Kerr modes with pair hopping on a pentagon

The a are boson annihilation operators, with no limit on the numbers n = a†a. Enclose the lowest eigenvalue E₀ of
  (a) H = a₁†a₁ + a₂†a₂ + a₃†a₃ + a₄†a₄ + a₅†a₅ + 4a₁†²a₁² + 4a₂†²a₂² + 4a₃†²a₃² + 4a₄†²a₄² + 4a₅†²a₅² − (6a₁² + 6a₂² + 6a₃² + 6a₄² + 6a₅² + a₂†²a₁² + a₅†²a₁² + a₃†²a₂² + a₄†²a₃² + a₅†²a₄² + h.c.)
  (b) H = −8a₁†a₁ − 8a₂†a₂ − 8a₃†a₃ − 8a₄†a₄ − 8a₅†a₅ + 3a₁†²a₁² + 3a₂†²a₂² + 3a₃†²a₃² + 3a₄†²a₄² + 3a₅†²a₅² − (3a₁² + 3a₂² + 3a₃² + 3a₄² + 3a₅² + a₂†²a₁² + a₅†²a₁² + a₃†²a₂² + a₄†²a₃² + a₅†²a₄² + h.c.)
  (c) H = −8a₁†a₁ − 8a₂†a₂ − 8a₃†a₃ − 8a₄†a₄ − 8a₅†a₅ + 3a₁†²a₁² + 3a₂†²a₂² + 3a₃†²a₃² + 3a₄†²a₄² + 3a₅†²a₅² − (6a₁² + 6a₂² + 6a₃² + 6a₄² + 6a₅² + a₂†²a₁² + a₅†²a₁² + a₃†²a₂² + a₄†²a₃² + a₅†²a₄² + h.c.)

(a) With |A|² = A†A, put each term that changes the n's into a square:
  |a₁² − a₂²|² = a₁†²a₁² + a₂†²a₂² − (a₂†²a₁² + h.c.)
  |a₁² − a₅²|² = a₁†²a₁² + a₅†²a₅² − (a₅†²a₁² + h.c.)
  |a₂² − a₃²|² = a₂†²a₂² + a₃†²a₃² − (a₃†²a₂² + h.c.)
  |a₃² − a₄²|² = a₃†²a₃² + a₄†²a₄² − (a₄†²a₃² + h.c.)
  |a₄² − a₅²|² = a₄†²a₄² + a₅†²a₅² − (a₅†²a₄² + h.c.)
  2|−3 + a₁²|² = 18 + 2a₁†²a₁² − (6a₁² + h.c.)
  2|−3 + a₂²|² = 18 + 2a₂†²a₂² − (6a₂² + h.c.)
  2|−3 + a₃²|² = 18 + 2a₃†²a₃² − (6a₃² + h.c.)
  2|−3 + a₄²|² = 18 + 2a₄†²a₄² − (6a₄² + h.c.)
  2|−3 + a₅²|² = 18 + 2a₅†²a₅² − (6a₅² + h.c.)
Since a†²a² = n(n − 1), what is left is −90 and a function of each whole number n:
  n₁ ≥ 0, at n₁ = 0
  n₂ ≥ 0, at n₂ = 0
  n₃ ≥ 0, at n₃ = 0
  n₄ ≥ 0, at n₄ = 0
  n₅ ≥ 0, at n₅ = 0
The squares are nonnegative, so adding all this gives E₀ ≥ −90.

For an upper bound, take coherent states with α = (1.6, 1.6, 1.6, 1.6, 1.6), which replace each a and a† by its α. Then ⟨H⟩ = 2.56 + 2.56 + 2.56 + 2.56 + 2.56 + 4·6.5536 + 4·6.5536 + 4·6.5536 + 4·6.5536 + 4·6.5536 − 12·2.56 − 12·2.56 − 12·2.56 − 12·2.56 − 12·2.56 − 2·6.5536 − 2·6.5536 − 2·6.5536 − 2·6.5536 − 2·6.5536 = −75.264.

Hence −90 ≤ E₀ ≤ −75.264, a gap of 20% of the trial energy's depth below the vacuum (at 0).

(b) Take
  |a₁² − a₂²|² = a₁†²a₁² + a₂†²a₂² − (a₂†²a₁² + h.c.)
  |a₁² − a₅²|² = a₁†²a₁² + a₅†²a₅² − (a₅†²a₁² + h.c.)
  |a₂² − a₃²|² = a₂†²a₂² + a₃†²a₃² − (a₃†²a₂² + h.c.)
  |a₃² − a₄²|² = a₃†²a₃² + a₄†²a₄² − (a₄†²a₃² + h.c.)
  |a₄² − a₅²|² = a₄†²a₄² + a₅†²a₅² − (a₅†²a₄² + h.c.)
  (3/7)|−7 + a₁²|² = 21 + (3/7)a₁†²a₁² − (3a₁² + h.c.)
  (3/7)|−7 + a₂²|² = 21 + (3/7)a₂†²a₂² − (3a₂² + h.c.)
  (3/7)|−7 + a₃²|² = 21 + (3/7)a₃†²a₃² − (3a₃² + h.c.)
  (3/7)|−7 + a₄²|² = 21 + (3/7)a₄†²a₄² − (3a₄² + h.c.)
  (3/7)|−7 + a₅²|² = 21 + (3/7)a₅†²a₅² − (3a₅² + h.c.)
What is left is −105 and
  (4/7)n₁(n₁ − 1) − 8n₁ ≥ −32, at n₁ = 7
  (4/7)n₂(n₂ − 1) − 8n₂ ≥ −32, at n₂ = 7
  (4/7)n₃(n₃ − 1) − 8n₃ ≥ −32, at n₃ = 7
  (4/7)n₄(n₄ − 1) − 8n₄ ≥ −32, at n₄ = 7
  (4/7)n₅(n₅ − 1) − 8n₅ ≥ −32, at n₅ = 7
So E₀ ≥ −265.

For an upper bound, take coherent states with α = (2.5, 2.5, 2.5, 2.5, 2.5). Then ⟨H⟩ = −8·6.25 − 8·6.25 − 8·6.25 − 8·6.25 − 8·6.25 + 3·39.0625 + 3·39.0625 + 3·39.0625 + 3·39.0625 + 3·39.0625 − 6·6.25 − 6·6.25 − 6·6.25 − 6·6.25 − 6·6.25 − 2·39.0625 − 2·39.0625 − 2·39.0625 − 2·39.0625 − 2·39.0625 = −242.1875.

Hence −265 ≤ E₀ ≤ −242.1875, a gap of 9.4% of the trial energy's depth below the vacuum (at 0).

(c) Take
  |a₁² − a₂²|² = a₁†²a₁² + a₂†²a₂² − (a₂†²a₁² + h.c.)
  |a₁² − a₅²|² = a₁†²a₁² + a₅†²a₅² − (a₅†²a₁² + h.c.)
  |a₂² − a₃²|² = a₂†²a₂² + a₃†²a₃² − (a₃†²a₂² + h.c.)
  |a₃² − a₄²|² = a₃†²a₃² + a₄†²a₄² − (a₄†²a₃² + h.c.)
  |a₄² − a₅²|² = a₄†²a₄² + a₅†²a₅² − (a₅†²a₄² + h.c.)
  (3/5)|−10 + a₁²|² = 60 + (3/5)a₁†²a₁² − (6a₁² + h.c.)
  (3/5)|−10 + a₂²|² = 60 + (3/5)a₂†²a₂² − (6a₂² + h.c.)
  (3/5)|−10 + a₃²|² = 60 + (3/5)a₃†²a₃² − (6a₃² + h.c.)
  (3/5)|−10 + a₄²|² = 60 + (3/5)a₄†²a₄² − (6a₄² + h.c.)
  (3/5)|−10 + a₅²|² = 60 + (3/5)a₅†²a₅² − (6a₅² + h.c.)
What is left is −300 and
  (2/5)n₁(n₁ − 1) − 8n₁ ≥ −44, at n₁ = 10
  (2/5)n₂(n₂ − 1) − 8n₂ ≥ −44, at n₂ = 10
  (2/5)n₃(n₃ − 1) − 8n₃ ≥ −44, at n₃ = 10
  (2/5)n₄(n₄ − 1) − 8n₄ ≥ −44, at n₄ = 10
  (2/5)n₅(n₅ − 1) − 8n₅ ≥ −44, at n₅ = 10
So E₀ ≥ −520.

For an upper bound, take coherent states with α = (3, 3, 3, 3, 3). Then ⟨H⟩ = −8·9 − 8·9 − 8·9 − 8·9 − 8·9 + 3·81 + 3·81 + 3·81 + 3·81 + 3·81 − 12·9 − 12·9 − 12·9 − 12·9 − 12·9 − 2·81 − 2·81 − 2·81 − 2·81 − 2·81 = −495.

Hence −520 ≤ E₀ ≤ −495, a gap of 5.1% of the trial energy's depth below the vacuum (at 0).